Stretching zero-point energy of dichloroacetonitrile

Consider the 5 bonds of dichloroacetonitrile (SMILES N#CC(Cl)Cl), leaving out all other motion: 1 and 2 are C–Cl (1.794 Å, a = 1.73 Å⁻¹); 3 is C–C (1.461 Å, a = 1.88 Å⁻¹); 4 is C–N (1.158 Å, a = 2.15 Å⁻¹); 5 is C–H (1.097 Å, a = 1.97 Å⁻¹). With Δrᵢ a bond's extension and aᵢ its Morse parameter, let xᵢ = aᵢΔrᵢ ∈ ℝ, pᵢ = −i∂/∂xᵢ and yᵢ = 1 − exp(−xᵢ). Wilson's kinetic matrix and B3LYP/def2-SVP force constants, rounded and without couplings under 0.4%, give symmetric matrices g and f. In cm⁻¹, H = p·gp + y·fy, with

p·gp = 5.647(p₁² + p₂²) + 9.93p₃² + 12.06p₄² + 70.37p₅² − 3.198p₁p₂ − 3.146(p₁p₃ + p₂p₃) − 2.792(p₁p₅ + p₂p₅) − 11.36p₃p₄ − 3.593p₃p₅,
y·fy = 26200(y₁² + y₂²) + 37780y₃² + 109200y₄² + 35080y₅² + 7856y₁y₂ + 5435(y₁y₃ + y₂y₃) − 626.9(y₁y₄ + y₂y₄) + 1106(y₁y₅ + y₂y₅) + 1020y₃y₄ + 1583y₃y₅.

Bound its lowest eigenvalue E. All claims are about this model, not about experiment.

Bounds, including any figure marked "at least", are rounded outwards (lower ones down, upper ones up); within lower bounds, ε and d·η/2 are rounded up. The percentages below come from the printed numbers.

Uncoupled, each bond would be a Morse oscillator with energy √(gᵢᵢfᵢᵢ) − gᵢᵢ/4, in all 2·383.233 + 610.017 + 1144.570 + 1553.579 = 4074.632. Since |2gᵢⱼpᵢpⱼ| ≤ ε(gᵢᵢpᵢ² + gⱼⱼpⱼ²) for ε = |gᵢⱼ|/√(gᵢᵢgⱼⱼ), and likewise for f, paying for the cross terms leaves the shares (0.434, 0.434, −0.01, 0.48, 0.79) of the gᵢᵢ and (0.738, 0.738, 0.796, 0.98, 0.94) of the fᵢᵢ. With a share that is negative, this way of separating the bonds gives no useful bound.

Completing a square with any vector field F(x) gives p·gp ≥ div F − F·g⁻¹F. Take F = N(y − η) for a matrix N with diagonal d, so that div F = Σdᵢ(1 − yᵢ), and put η = f⁻¹d/2. What remains is a quadratic form, and

E ≥ tr N − d·η/2 whenever f − Nᵀg⁻¹N ⪰ 0.

For N = diag(238.2, 238.2, 260.7, 783, 1452.4) that matrix has the pivots 13600, 13600, 25900, 17700, 0.682, and E ≥ 2972.5 − 17.46. The choice N = √(gf) makes the matrix vanish. Its trace is half the sum of the harmonic frequencies 611.0, 803.4, 1021.9, 2394.1, 3141.0, which before their rounding is at least 3985.75. It has d = (365.02, 365.02, 559.59, 1126.06, 1570.07) and η = (0.00515, 0.00515, 0.00613, 0.00516, 0.0221), whose unrounded values give d·η/2 ≤ 23.84.

From above, take the product of exp(−bᵢ(1 − mᵢ)xᵢ + bᵢyᵢ), with b = (68.11, 68.11, 61.68, 95.16, 22.33) and means ⟨y⟩ = m = (0.00542, 0.00542, 0.00679, 0.00525, 0.0221). Its energy is 2025.81 (kinetic) + 2025.65 (variances) + 24.56 (m·fm). Ritz's method multiplies it by polynomials in y. Each distance below is to the best opposite bound, 3961.91 or 3962.23, relative to the anharmonic correction 23.84.

method | bound | distance | time
N diagonal | ≥ 2955.04 | 4220% | 20 ms
N on bonds that meet (19 entries) | ≥ 3931.1 | 131% | 30 ms
N full (25 entries) | ≥ 3961.91 | 1.3% | 10 ms
degree 0 (1 function) | ≤ 4076.1 | 479% | 40 ms
degree 2 (21 functions) | ≤ 3973.8 | 50% | 30 ms
degree 4 (126 functions) | ≤ 3963.6 | 7.1% | 40 ms
degree 6 (462 functions) | ≤ 3962.41 | 2.1% | 70 ms
degree 8 (1287 functions) | ≤ 3962.26 | 1.5% | 100 ms
degree 12 (6188 functions) | ≤ 3962.23 | 1.3% | 300 ms

So 3961.91 ≤ E ≤ 3962.23 for dichloroacetonitrile, and the uncoupled value is too high by at least 110.

Forcing some entries of N to zero, and maximizing its trace again, shows what the 5 kinds of pair with the largest |NᵢⱼNⱼᵢ| are worth; the loss is the fall in the lower bound. Couplings are relative to the geometric mean of the diagonal, and the correlation of the y's is the Ritz state's.

pairs | bonds | in g | in f | correlation | loss
(3,4) | C–C, C–N | −0.519 | 0.008 | −0.273 | 440
(1,3) (2,3) | C–Cl, C–C | −0.210 | 0.086 | −0.156 | 120
(1,2) | C–Cl, C–Cl | −0.283 | 0.150 | −0.227 | 67
(3,5) | C–C, C–H | −0.068 | 0.022 | −0.041 | 19
(1,4) (2,4) | C–Cl, C–N | 0 | −0.006 | −0.008 | 30

For other masses, recalculate the full N, and the Ritz value at degree 12 with b and m adapted to the new g. A deuteron on bond 5 makes g₅₅ = 37.94 and 3548.55 ≤ E ≤ 3548.88.

Gaps and ratios use the printed bounds unless stated. Intermediate decimals and uncertified values are each rounded from full precision. The final lower bound is that of the full N, kept to eight decimals.